A lower bound from overlapping impurity models for a C₁₄H₁₄ non-Kekulé diradical with one hexagon in the Hubbard model

The molecule is C₁₄H₁₄, with the SMILES [CH2]c1cccc([CH2])c1C=C(C=C)C=C. Its 14 carbons, numbered in that order, have one π orbital each, and the 14 bonds are 1–2–…–7, 8–9–10–11–12, 13–14, 2–8, 6–8 and 10–13. The Hamiltonian is H = −t Σ hᵢⱼ + U Σ nᵢ↑nᵢ↓, where hᵢⱼ = Σσ (c†ᵢσ cⱼσ + h.c.) hops along a bond. Here t = 1 and U = 2, so energies are in units of t.

We bound E₀, the lowest energy of this finite lattice model with 14 π electrons, by writing H as small impurity models plus free electrons.

Bounds are rounded outwards (lower ones down, upper ones up, after a tiny safety margin that can shift even round values). Gaps and their percentages come from the printed numbers.

The Hückel levels are ±2.319, ±1.916, ±1.414, ±1.249, ±1, ±0.624 and 0 (twice), so 14 free electrons leave an open shell, with two in the two orbitals at 0. The best determinant found, with Sᶻ = 1, gives −10.613 and a matrix-product state of bond dimension 320 gives E₀ ≤ −11.429. The difference, 0.816, serves as the correlation energy.

Let P be the spin-summed density matrix of free electrons at a temperature τ. For τ = 0.5, the best of seven tried for single atoms, the chemical potential is 0.00 and the occupations, each rounded from its full value, are 1.98, 1.96, 1.89, 1.85, 1.76, 1.55, 1.00 (×2), 0.45, 0.24, 0.15, 0.11, 0.04 and 0.02. In P, atom i is tied to just one other orbital, its bath fᵢ ∝ Σ Pᵢⱼcⱼ over j ≠ i. Since 2n↑n↓ = (n − 1)² + (n − 1), we take from H, for each atom, the two-orbital piece (nᵢ − 1)² − vΣσ(c†ᵢσfᵢσ + h.c.), with fᵢ normalized. What remains has no interaction, and the lowest energies of all the parts add up to a lower bound, although the fᵢ overlap. A piece's lowest energy is 0.5 − √(0.25 + 4v²). Below, fᵢ is row i of 100P, rounded and without its smallest entries, for the first of the equivalent atoms; v is tuned; and the slack is the piece's mean in the symmetry-averaged trial state less its bound.

atoms | fᵢ ∝ | v | energy ≥ | slack
1, 7 | 58c₂ − 9c₉ − 8c₄ − 5c₆ | 0.27 | −0.2360 | 0.115
2, 6 | 58c₁ + 50c₃ + 44c₈ − 13c₅ − 6c₁₀ − 5c₇ | 0.8 | −1.1764 | 0.067
3, 5 | 58c₄ + 50c₂ − 13c₆ − 5c₉ | 0.38 | −0.4098 | 0.113
4 | 58c₃ + 58c₅ − 13c₈ − 8c₁ − 8c₇ + 3c₁₀ | 0.6 | −0.8001 | 0.050
8 | 53c₉ + 44c₂ + 44c₆ − 13c₄ − 7c₁₁ − 7c₁₃ | 0.46 | −0.5471 | 0.120
9 | 53c₈ + 51c₁₀ − 10c₁₂ − 10c₁₄ − 9c₁ − 9c₇ − 5c₃ − 5c₅ | 0.45 | −0.5296 | 0.077
10 | 51c₉ + 48c₁₁ + 48c₁₃ − 6c₂ − 6c₆ + 3c₄ | 0.45 | −0.5296 | 0.120
11, 13 | 67c₁₂ + 48c₁₀ − 9c₁₄ − 7c₈ | 0.71 | −1.0055 | 0.052
12, 14 | 67c₁₁ − 10c₉ − 9c₁₃ | 0.31 | −0.2965 | 0.063

The 14 pieces add up to at least −8.6548. H's one-body matrix less theirs has eigenvalues e = ±1.0338, ±0.6453, ±0.1996, ±0.1903, ±0.0067, ±0.0037 and 0 (twice), and the remainder is Σ e(n − 1) over those orbitals. With 14 electrons Σ e(n − 1) is at least −4.159, so E₀ ≥ −4.159 − 8.6548 = −12.8138. The 14 pieces' slacks add up to 1.187, which is 86% of the 1.3848 between this and the upper bound.

With P unrounded, τ sets how far the baths reach. A piece can also be a bond with its baths (orthogonalized to it and each other), any one-body terms and tuned shares of U. Each bound is found and verified in about 0.1 s for atoms and 0.6 s for bonds, and gaps are shares of the correlation energy.

τ | neighbours' share of Σ Pᵢⱼ², i ≠ j | E₀ ≥ from 14 atoms | gap | E₀ ≥ from 14 bonds | gap
0.1 | 91% | −13.025 | 196% | −12.173 | 91%
0.2 | 92% | −12.961 | 188% | −12.123 | 85%
0.3 | 94% | −12.870 | 177% | −12.046 | 76%
0.5 | 97% | −12.812 | 169% | −11.942 | 63%
0.7 | 98% | −12.879 | 178% | −11.915 | 60%
1 | 99% | −13.029 | 196% | −11.950 | 64%
2 | 99.9% | −13.263 | 225% | −12.088 | 81%

At τ = 0.7, the 18 connected triples with their baths (up to six orbitals, 31 s) give E₀ ≥ −11.728, a gap of 37%. Without baths, the bounds and gaps are −17.046 (688%) for atoms, −15.118 (452%) for bonds, −13.364 (237%) for triples and −12.387 (117%) for connected sets of four. At best, −11.728 ≤ E₀ ≤ −11.429. At other U, the best of those temperatures give:

U | best determinant | E₀ ≤ | τ | E₀ ≥ from atoms | gap | τ | E₀ ≥ from bonds | gap
0.5 | −15.376 | −15.436 | 0.1 | −15.833 | 662% | 0.3 | −15.577 | 235%
1 | −13.729 | −13.964 | 0.3 | −14.724 | 323% | 0.5 | −14.249 | 121%
4 | −6.476 | −7.858 | 1 | −9.887 | 147% | 1 | −8.517 | 48%
8 | −3.430 | −4.490 | 2 | −6.329 | 173% | 2 | −5.018 | 50%